Order of two Bloch levels at Γ in a hexagonal lattice with space group P321

A particle in the infinite continuum has H = −∇² + V, with

V = 0.4 C₁ + 0.8 C₂ + 0.3 C₃ − 0.2 C₄
C₁ = cos x + cos y + cos(x − y)
C₂ = cos z
C₃ = cos(x + z) + cos(y − z) + cos(x − y − z)
C₄ = sin(2x − y) − sin(x − 2y) − sin(x + y)

The coordinates are the phases bᵢ·r of the cell's reciprocal basis, so ∇² = ∂x² + ∂x∂y + ∂y² + 1.5∂z², with energies in units of ħ²b₁²/2m. Reciprocal vectors G = (h, j, l) have integer entries, and |G|² = h² + hj + j² + 1.5l².

At Bloch vector k = (0, 0, 0), sector A is even under (x, y, z) → (−y, x − y, z), and odd under (−x, −x + y, −z). Sector B is even under (−x, −x + y, −z) and (−x + y, −x, z). Bound their lowest levels, E_A and E_B, and Δ = E_B − E_A.

Bounds are rounded outwards (lower ones down, upper ones up). Percentages and bounds on Δ come from the printed numbers.

Term by term V ≥ −(0.4×3 + 0.8×1 + 0.3×3 + 0.2×3) = −3.5, and subdividing the cell proves V ≥ v = −1.46.

Sector A has symmetrized waves of kinetic energy 1, 1.5, 2.5, …, of which eleven are needed.

function | kinetic energy t | mean square
f₁ = sin x − sin y − sin(x − y) | 1 | 3/2
f₂ = sin z | 1.5 | 1/2
f₃ = sin(x + z) − sin(y − z) − sin(x − y − z) | 2.5 | 3/2
f₄ = sin(x − z) − sin(y + z) − sin(x − y + z) | 2.5 | 3/2
f₅ = sin 2x − sin 2y − sin(2x − 2y) | 4 | 3/2
f₆ = [sin(2x − y) − sin(x − 2y) − sin(x + y)] sin z | 4.5 | 3/4
f₇ = [cos(2x − y) + cos(x − 2y) + cos(x + y)] sin z | 4.5 | 3/4
f₈ = sin(2x + z) − sin(2y − z) − sin(2x − 2y − z) | 5.5 | 3/2
f₉ = sin 2z | 6 | 1/2
f₁₀ = cos(3x − 2y) − cos(3x − y) − cos(2x − 3y) + cos(2x + y) + cos(x − 3y) − cos(x + 2y) | 7 | 3
f₁₁ = sin(x + 2z) − sin(y − 2z) − sin(x − y − 2z) | 7 | 3/2

C₁f₁ = −f₁ + (1/2) f₅
C₂f₁ = (1/2) f₃ + (1/2) f₄
C₃f₁ = −(3/2) f₂ − f₄ − f₇ + (1/2) f₈
C₄f₁ = (1/2) f₁₀
Vf₁ = −0.4 f₁ − 0.45 f₂ + 0.4 f₃ + 0.1 f₄ + 0.2 f₅ − 0.3 f₇ + 0.15 f₈ − 0.1 f₁₀
C₁f₂ = (1/2) f₃ − (1/2) f₄
C₂f₂ = (1/2) f₉
C₃f₂ = −(1/2) f₁ + (1/2) f₁₁
C₄f₂ = f₆
Vf₂ = −0.15 f₁ + 0.2 f₃ − 0.2 f₄ − 0.2 f₆ + 0.4 f₉ + 0.15 f₁₁

So f₁ has energy θ = 1 − 0.4 = 0.6, and squared couplings (after normalization) w₂ = 0.45²/3 = 0.0675, w₃ = 0.4² = 0.16, w₄ = 0.1² = 0.01, w₅ = 0.2² = 0.04, w₇ = 0.3²/2 = 0.045, w₈ = 0.15² = 0.0225 and w₁₀ = 0.1²×2 = 0.02. Orthogonal to f₁ and f₂, H ≥ t + v ≥ 2.5 − 1.46 = 1.04. So E = 0.199 is a lower bound if the Schur complement of H − E on f₁ and f₂ is nonnegative. Each other function lowers that by at most the product of its couplings over t + v − E, which leaves 3/2 × [[a, b], [b, c]], with
a = 0.401 − 0.17/0.841 − 0.04/2.341 − 0.045/2.841 − 0.0225/3.841 − 0.02/5.341 ≥ 0.1563
c = 1301/3000 − 0.08/0.841 − 0.02/2.841 − (4/75)/4.341 − 0.0225/5.341 ≥ 0.315
|b| = |−0.15 − 0.06/0.841| ≤ 0.2214
As a > 0 and ac ≥ b², E_A ≥ 0.199. From above, f₁ + u f₂ has energy (0.6 − 0.3 u + 0.5 u²)/(1 + (1/3) u²), and u = 0.46 gives E_A ≤ 0.531.

Sector B starts at t = 0, 1, 1.5, …, of which eleven are needed.

function | t | mean square
g₁ = 1 | 0 | 1
g₂ = cos x + cos y + cos(x − y) | 1 | 3/2
g₃ = cos z | 1.5 | 1/2
g₄ = cos(x + z) + cos(y − z) + cos(x − y − z) | 2.5 | 3/2
g₅ = cos(x − z) + cos(y + z) + cos(x − y + z) | 2.5 | 3/2
g₆ = cos(2x − y) + cos(x − 2y) + cos(x + y) | 3 | 3/2
g₇ = sin(2x − y) − sin(x − 2y) − sin(x + y) | 3 | 3/2
g₈ = cos 2x + cos 2y + cos(2x − 2y) | 4 | 3/2
g₉ = [cos(2x − y) + cos(x − 2y) + cos(x + y)] cos z | 4.5 | 3/4
g₁₀ = cos(2x + z) + cos(2y − z) + cos(2x − 2y − z) | 5.5 | 3/2
g₁₁ = sin(3x − 2y) + sin(3x − y) − sin(2x − 3y) − sin(2x + y) − sin(x − 3y) − sin(x + 2y) | 7 | 3

C₁g₁ = g₂
C₂g₁ = g₃
C₃g₁ = g₄
C₄g₁ = g₇
Vg₁ = 0.4 g₂ + 0.8 g₃ + 0.3 g₄ − 0.2 g₇
C₁g₂ = (3/2) g₁ + g₂ + g₆ + (1/2) g₈
C₂g₂ = (1/2) g₄ + (1/2) g₅
C₃g₂ = (3/2) g₃ + g₅ + g₉ + (1/2) g₁₀
C₄g₂ = (1/2) g₁₁
Vg₂ = 0.6 g₁ + 0.4 g₂ + 0.45 g₃ + 0.4 g₄ + 0.7 g₅ + 0.4 g₆ + 0.2 g₈ + 0.3 g₉ + 0.15 g₁₀ − 0.1 g₁₁

Here θ = 0, and w₂ = 0.4²×(3/2) = 0.24, w₃ = 0.8²/2 = 0.32, w₄ = 0.3²×(3/2) = 0.135 and w₇ = 0.2²×(3/2) = 0.06. Keeping g₁ and g₂, with E = −0.618 below 1.5 − 1.46:
a = 0.618 − 0.32/0.658 − 0.135/1.658 − 0.06/2.158 ≥ 0.0224
c = 3.027 − 0.10125/0.658 − 0.975/1.658 − 0.24/2.158 − 0.06/3.158 − 0.0675/3.658 − 0.03375/4.658 − 0.03/6.158 ≥ 2.1242
|b| = |0.6 − 0.18/0.658 − 0.18/1.658| ≤ 0.2179
As a > 0 and ac ≥ b², E_B ≥ −0.618. From above, g₁ + u g₂ has energy (1.2 u + 2.1 u²)/(1 + 1.5 u²), and u = −0.26 gives E_B ≤ −0.154.

So far −1.149 ≤ Δ ≤ −0.353, which already puts B lower. Now let P project on a sector's n functions of least kinetic energy, listed above or not. Ritz's upper bound ignores the rest. Schur's lower bound keeps the couplings to them, but lowers V to −1.46 among them. Aronszajn's lowers W = V + 1.46 ≥ 0 to WP(PWP)⁻¹PW, and also bounds the second level, which Temple's inequality needs.

sector | n | Ritz (upper) | Schur | Aronszajn | Temple | (upper − best lower)/splitting | time
A | 1 | 0.60 | −0.10 | −0.02 | no bound | 86% | 4 ms
A | 4 | 0.416 | 0.364 | 0.368 | 0.261 | 6.6% | 4 ms
A | 9 | 0.3869 | 0.3786 | 0.3789 | 0.3468 | 1.1% | 4 ms
A | 21 | 0.38048 | 0.38015 | 0.38016 | 0.37780 | 0.044% | 5 ms
A | 49 | 0.38020111 | 0.38020053 | 0.38020053 | 0.38019108 | 8.0×10⁻⁵% | 9 ms
B | 1 | 0.00 | −0.94 | −0.73 | no bound | 101% | 5 ms
B | 3 | −0.280 | −0.388 | −0.372 | −0.472 | 13% | 4 ms
B | 7 | −0.3371 | −0.3450 | −0.3443 | −0.3632 | 1.0% | 5 ms
B | 17 | −0.34262 | −0.34291 | −0.34290 | −0.34432 | 0.039% | 5 ms
B | 39 | −0.3428631 | −0.3428693 | −0.3428691 | −0.3429252 | 0.00083% | 9 ms

Hence −0.72307021 ≤ Δ ≤ −0.72306363, and B is lower. Among all the levels at this k (uncertified), E_A is band 2 and E_B is band 1.

First-order perturbation theory gives Δ = −0.6. Second order gives 0.6 − 0.0675/0.5 − 0.17/1.5 − 0.04/3 − 0.045/3.5 − 0.0225/4.5 − 0.02/6 ≈ 0.3171 for A, which is provably too low, by about 8.7% of |Δ|. For B it gives 0 − 0.24/1 − 0.32/1.5 − 0.135/2.5 − 0.06/3 ≈ −0.5273, which is provably too low, by about 26% of |Δ|.

Against E_A ≈ 0.38020, at n = 9 the Ritz value, 0.38684, is 0.00664 too high and the Schur bound, 0.37863, is 0.00157 too low. The omitted part of the state has mean kinetic energy 6.7 and mean potential −0.4 (uncertified), where the bound assumes −1.46. Giving every omitted function the least of their kinetic energies, 6, makes the Schur bound 0.37714, which multiplies its error by 1.9. Using the floor −3.5 instead makes the Schur bound 0.37216, which multiplies its error by 5.1.